The Hartree–Fock weight in CH₂CHCHCHCHS, from energy moments

C₅H₆S is the planar all-trans zigzag CH₂–CH–CH–CH–CH–S, numbered 1 to 6 in that order. Its chain bonds lie in the yz plane at ±30° to +y, with the even atoms towards +z, and all its angles are 120°. It has C1–C2 = 1.35, C2–C3 = 1.45, C3–C4 = 1.37, C4–C5 = 1.44, C5–S6 = 1.65 and C–H = 1.09 Å. Ĥ is the Coulomb Hamiltonian of 6 π electrons (46 more are frozen) in 6 orbitals: π₁² π₂² π₃² of Hartree–Fock (RHF) in cc-pVDZ, and the 3 virtual π combinations closest to the STO-3G space. Its rounded integrals define a finite-basis problem, not the continuum one. Energies are in mEh, with totals counted from E(RHF) = −590.321 Eh. The Fock levels are π₁ −485 (27% each on C3 and C4), π₂ −412, π₃ −312 (32% on S6), π₄ 100 (28% on C5), π₅ 253 (27% on C1) and π₆ 373 (31% on C3). Percentages are uncertified weights of orbitals on atoms and, below, of vectors in excitations i → a of the RHF determinant (only the largest are listed).

ψ is the lowest of 175 ¹A′ states (in Cs), with energy E₀. Bound w = |⟨Φ|ψ⟩|², for the RHF determinant Φ, from its Lanczos coefficients a_k (diagonal) and b_k, which encode its energy moments, and a sharp floor under the second level. Bounds are rounded outwards. Widths are taken from the printed bounds; other table entries, intermediate steps and diagnostics use unrounded values.

As exceptions, (V/D)², the share of the variance and the share of the slack come from the printed numbers.

The second ¹A′ level (25% π₃² → π₄²), rounded down, is β = 180. A verified Cholesky factorization of Ĥ − β plus a rank-one term proves that only ψ lies below it (this step needs the whole matrix, and is not timed below). So w is Φ's whole weight below 180. These are the heaviest excitations in ψ, each with the norm V and mean energy D of its part of ĤΦ, and the first-order weight (V/D)² (all uncertified):
excitation | coupling V | energy D | (V/D)² | weight in ψ
π₃² → π₄² | 60 | 469 | 0.016 | 0.020
π₂ π₃ → π₄ π₅ | 72 | 802 | 0.0081 | 0.017
π₁ π₃ → π₄ π₆ | 72 | 916 | 0.0062 | 0.013
π₂² → π₄² | 55 | 679 | 0.0066 | 0.0059
π₁ π₂ → π₅ π₆ | 58 | 1223 | 0.0022 | 0.0050

Their V² make up 42% of the variance, b₁² = 219.43². With a₁ = 0, Cantelli's inequality gives w ≥ 180²/(180² + 219.43²) ≈ 0.402. Next, a₂ = 721.77, so the Ritz values are 360.885 ∓ √(360.885² + 219.43²) = −61.47 and 783.24. As E₀ is below the first, averaging (Ĥ − 783.24)² in Φ gives w ≤ (219.43² + 783.24²)/844.71² ≈ 0.928 (Gauss). For the other side, the pivots of the Lanczos matrix minus β start from d₁ = −180, with d₂ = 721.77 − 180 + 219.43²/180 = 809.3. Closing the chain with a* = β + b₂²/d₂ = 180 + 337.22²/809.3 = 320.5 makes β an eigenvalue, with the levels −90, 180 and 952.3 (Gauss–Radau) and the lowest eigenvector (1, −0.4103, 0.3370). No spectrum with these moments has less weight below β (Chebyshev–Markov–Stieltjes), so w ≥ 1/(1 + 0.4103² + 0.3370²) ≈ 0.780.

Repeating this for 8 steps (0.7 ms to find a_k and b_k), the lowest levels also enclose E₀ (Lehmann, Ritz). The last column uses the uncertified w = 0.8872:
k | a_k | b_k | d_k | a* | E₀ ≥ | E₀ ≤ | w ≥ | w ≤ | width/(1 − w)
1 | 0 | 219 | −180 | −87 | −267.5 | 0 | 0.402 | 1 | 5.3
2 | 722 | 337 | 809 | 321 | −90.1 | −61.4 | 0.780 | 0.928 | 1.3
3 | 1158 | 516 | 837 | 499 | −74.4 | −68.9 | 0.865 | 0.904 | 0.35
4 | 1242 | 670 | 743 | 785 | −72.3 | −70.6 | 0.881 | 0.896 | 0.13
5 | 1401 | 627 | 616 | 819 | −71.79 | −71.31 | 0.8855 | 0.8908 | 0.047
6 | 1337 | 595 | 518 | 863 | −71.69 | −71.55 | 0.8866 | 0.8885 | 0.017
7 | 1422 | 614 | 559 | 854 | −71.662 | −71.622 | 0.88699 | 0.88759 | 0.0053
8 | 1556 | 730 | 703 | 938 | −71.653 | −71.640 | 0.88712 | 0.88734 | 0.0020

At k = 3, 57% of the slack is in the lower bound, whose spectrum puts 0.064 at 180. The true second level has 0.0038, and the heaviest excited levels have 0.017 at 206 (83% π₃ → π₄), 0.015 at 417 (35% π₂ → π₅) and 0.019 at 567 (13% π₁ π₃ → π₄²), uncertified. Lowering β to 54 or −21 would leave w ≥ 0.789 or 0.491. Knowing E₀ = −71.65 would give Eckart's w ≥ 180/251.65 ≈ 0.715, and Gordon's w ≤ 1/(1 + (71.65/219.43)²) ≈ 0.904, and then [0.869, 0.893] at k = 2, [0.8842, 0.8891] at k = 3 and [0.8864, 0.8878] at k = 4.

Varying C2–C3, with new orbitals each time:
C2–C3 | b₁ | a₂ | b₂ | β | w ≥ (Cantelli) | w at k = 2 | w later | heaviest excitation
1.30 Å | 218 | 741 | 363 | 160 | 0.350 | [0.750, 0.932] | [0.8816, 0.8847] at k = 6 | 2.7% π₃² → π₄²
1.45 Å | 219 | 722 | 337 | 180 | 0.402 | [0.780, 0.928] | [0.8866, 0.8885] at k = 6 | 2.0% π₃² → π₄²
1.60 Å | 221 | 709 | 323 | 195 | 0.436 | [0.794, 0.925] | [0.8868, 0.8908] at k = 5 | 1.8% π₃² → π₄²
1.70 Å | 222 | 703 | 318 | 201 | 0.449 | [0.799, 0.923] | [0.8867, 0.8903] at k = 5 | 1.8% π₃² → π₄²